22 free fermions in a floor plan of ten rectangles

· A · ·
B C D E
F G H I
J · · ·

The lettered columns are 3, 1, 3 and 1 wide, and the rows, from the top, 1, 1, 3 and 2 high. Spinless fermions fill the lowest 22 levels λₙ of the continuum −∇² in their union, which has hard walls. Bound each level and the total energy. What would spin change?

Bounds are rounded outwards (lower ones down, upper ones up). Gaps and percentages come from the printed bounds.

With area 39, the Li–Yau bound on the sum is 2π×22²/39 ≥ 77.97. Cutting the region into rectangles, and freeing each side that isn't entirely wall, lowers every level. A rectangle's levels are π² times the sum of (half-waves/length)² along x and y:

piece | size | hard on | levels/π²
A | 1×1 | left, right, top | too high: 1 + (1/2)² = 5/4
BFJ | 3×6 | left, bottom, top | (1/6)² + (1/6)² = 1/18; (1/6)² + (1/3)² = 5/36; (1/6)² + (1/2)² = 5/18; (1/2)² + (1/6)² = 5/18; (1/2)² + (1/3)² = 13/36; (1/6)² + (2/3)² = 17/36; (1/2)² + (1/2)² = 1/2; (1/2)² + (2/3)² = 25/36; (1/6)² + (5/6)² = 13/18; (5/6)² + (1/6)² = 13/18; too high: (5/6)² + (1/3)² = 29/36
CG | 1×4 | bottom | 0 + (1/8)² = 1/64; 0 + (3/8)² = 9/64; 0 + (5/8)² = 25/64; 0 + (7/8)² = 49/64; too high: 1 + (1/8)² = 65/64
DEHI | 4×4 | right, bottom, top | (1/8)² + (1/4)² = 5/64; (3/8)² + (1/4)² = 13/64; (1/8)² + (1/2)² = 17/64; (3/8)² + (1/2)² = 25/64; (5/8)² + (1/4)² = 29/64; (1/8)² + (3/4)² = 37/64; (5/8)² + (1/2)² = 41/64; (3/8)² + (3/4)² = 45/64; too high: (7/8)² + (1/4)² = 53/64

Hard partitions raise every level:

piece | size | levels/π²
A | 1×1 | too high: 1 + 1 = 2
BCDEFGHI | 8×4 | (1/8)² + (1/4)² = 5/64; (1/4)² + (1/4)² = 1/8; (3/8)² + (1/4)² = 13/64; (1/8)² + (1/2)² = 17/64; (1/4)² + (1/2)² = 5/16; (1/2)² + (1/4)² = 5/16; (3/8)² + (1/2)² = 25/64; (5/8)² + (1/4)² = 29/64; (1/2)² + (1/2)² = 1/2; (1/8)² + (3/4)² = 37/64; (1/4)² + (3/4)² = 5/8; (3/4)² + (1/4)² = 5/8; (5/8)² + (1/2)² = 41/64; (3/8)² + (3/4)² = 45/64; (1/2)² + (3/4)² = 13/16; (3/4)² + (1/2)² = 13/16; (7/8)² + (1/4)² = 53/64; (5/8)² + (3/4)² = 61/64; (1/8)² + 1 = 65/64; (7/8)² + (1/2)² = 65/64; too high: (1/4)² + 1 = 17/16
J | 3×2 | (1/3)² + (1/2)² = 13/36; (2/3)² + (1/2)² = 25/36; too high: (1/3)² + 1 = 10/9

Crouzeix–Raviart levels μₙ on triangles of diameter at most h give 1/λₙ ≤ 1/μₙ + (0.1893h)² (Liu). This proves λ₂₄ ≥ 10, which lets the Lehmann–Goerisch method turn 23 piecewise polynomial Ritz functions into lower bounds. Level by level, there are four lower bounds and two upper ones:

n | ≥ cut | ≥ enclosing 8×7 box | ≥ Liu | ≥ Lehmann | ≤ Ritz | ≤ partitioned
1 | 0.154 | 0.355 | 0.706 | 0.7099 | 0.7100 | 0.772
2 | 0.548 | 0.818 | 1.119 | 1.1228 | 1.1229 | 1.234
3 | 0.771 | 0.959 | 1.723 | 1.7318 | 1.7319 | 2.005
4 | 1.370 | 1.422 | 2.113 | 2.1249 | 2.1250 | 2.622
5 | 1.387 | 1.589 | 2.620 | 2.6387 | 2.6388 | 3.085
6 | 2.004 | 1.966 | 3.017 | 3.0376 | 3.0377 | 3.085
7 | 2.621 | 2.193 | 3.129 | 3.1512 | 3.1513 | 3.565
8 | 2.741 | 2.429 | 3.734 | 3.7679 | 3.7680 | 3.856
9 | 2.741 | 2.668 | 4.299 | 4.3379 | 4.3381 | 4.473
10 | 3.564 | 3.200 | 4.652 | 4.7014 | 4.7015 | 4.935
11 | 3.855 | 3.273 | 4.950 | 5.0173 | 5.0174 | 5.706
12 | 3.855 | 3.376 | 5.462 | 5.5249 | 5.5250 | 6.169
13 | 4.472 | 3.839 | 5.715 | 5.7886 | 5.7887 | 6.169
14 | 4.660 | 4.056 | 6.069 | 6.1463 | 6.1465 | 6.323
15 | 4.934 | 4.280 | 6.334 | 6.4198 | 6.4199 | 6.854
16 | 5.705 | 4.610 | 6.394 | 6.4886 | 6.4888 | 6.940
17 | 6.322 | 4.660 | 7.457 | 7.5738 | 7.5742 | 8.020
18 | 6.853 | 5.189 | 7.675 | 7.7990 | 7.7995 | 8.020
19 | 6.939 | 5.652 | 7.927 | 8.0727 | 8.0733 | 8.174
20 | 7.128 | 5.668 | 8.017 | 8.1436 | 8.1445 | 9.407
21 | 7.128 | 5.690 | 8.447 | 8.6296 | 8.6306 | 10.024
22 | 7.556 | 5.753 | 9.398 | 9.6001 | 9.6094 | 10.024

Below, bracketing sums the cut and partitioned columns, and the finer Liu row and the last row sum theirs. The other rows are separate runs. Rows with a polynomial degree use Lehmann–Goerisch and Ritz, on meshes that are plain or graded towards the re-entrant corners. Liu's totals are compared with the last upper bound.

method | size | total ≥ | total ≤ | gap/upper | time
bracketing | 4 and 3 pieces | 87 | 122 | 29% | –
Liu, h = 0.79 | 480 edges | 92.42 | – | 18% | 70 ms
Liu, h = 0.20 | 7968 edges | 110.9 | – | 1.5% | 1.1 s
degree 2 | 145 functions | no bound, as Ritz value 23 is 11.23 | 119.1 | – | 10 ms
degree 3 | 343 functions | 104.2 | 113.3 | 8.0% | 40 ms
degree 3, graded | 649 functions | 106.6 | 113.1 | 5.7% | 70 ms
degree 5, graded | 2731 functions | 112.528 | 112.543 | 0.013% | 0.3 s

With spin ½, the 22 particles can share orbitals.

up, down | lower | upper | share of the polarized energy
21, 1 | 103.63 | 103.65 | 92%
20, 2 | 96.131 | 96.136 | 85%
19, 3 | 89.719 | 89.724 | 80%
18, 4 | 83.771 | 83.775 | 74%
17, 5 | 78.611 | 78.615 | 70%
16, 6 | 74.075 | 74.078 | 66%
15, 7 | 70.737 | 70.741 | 63%
14, 8 | 68.086 | 68.089 | 61%
13, 9 | 66.277 | 66.280 | 59%
12, 10 | 65.190 | 65.193 | 58%
11, 11 | 64.682 | 64.686 | 57%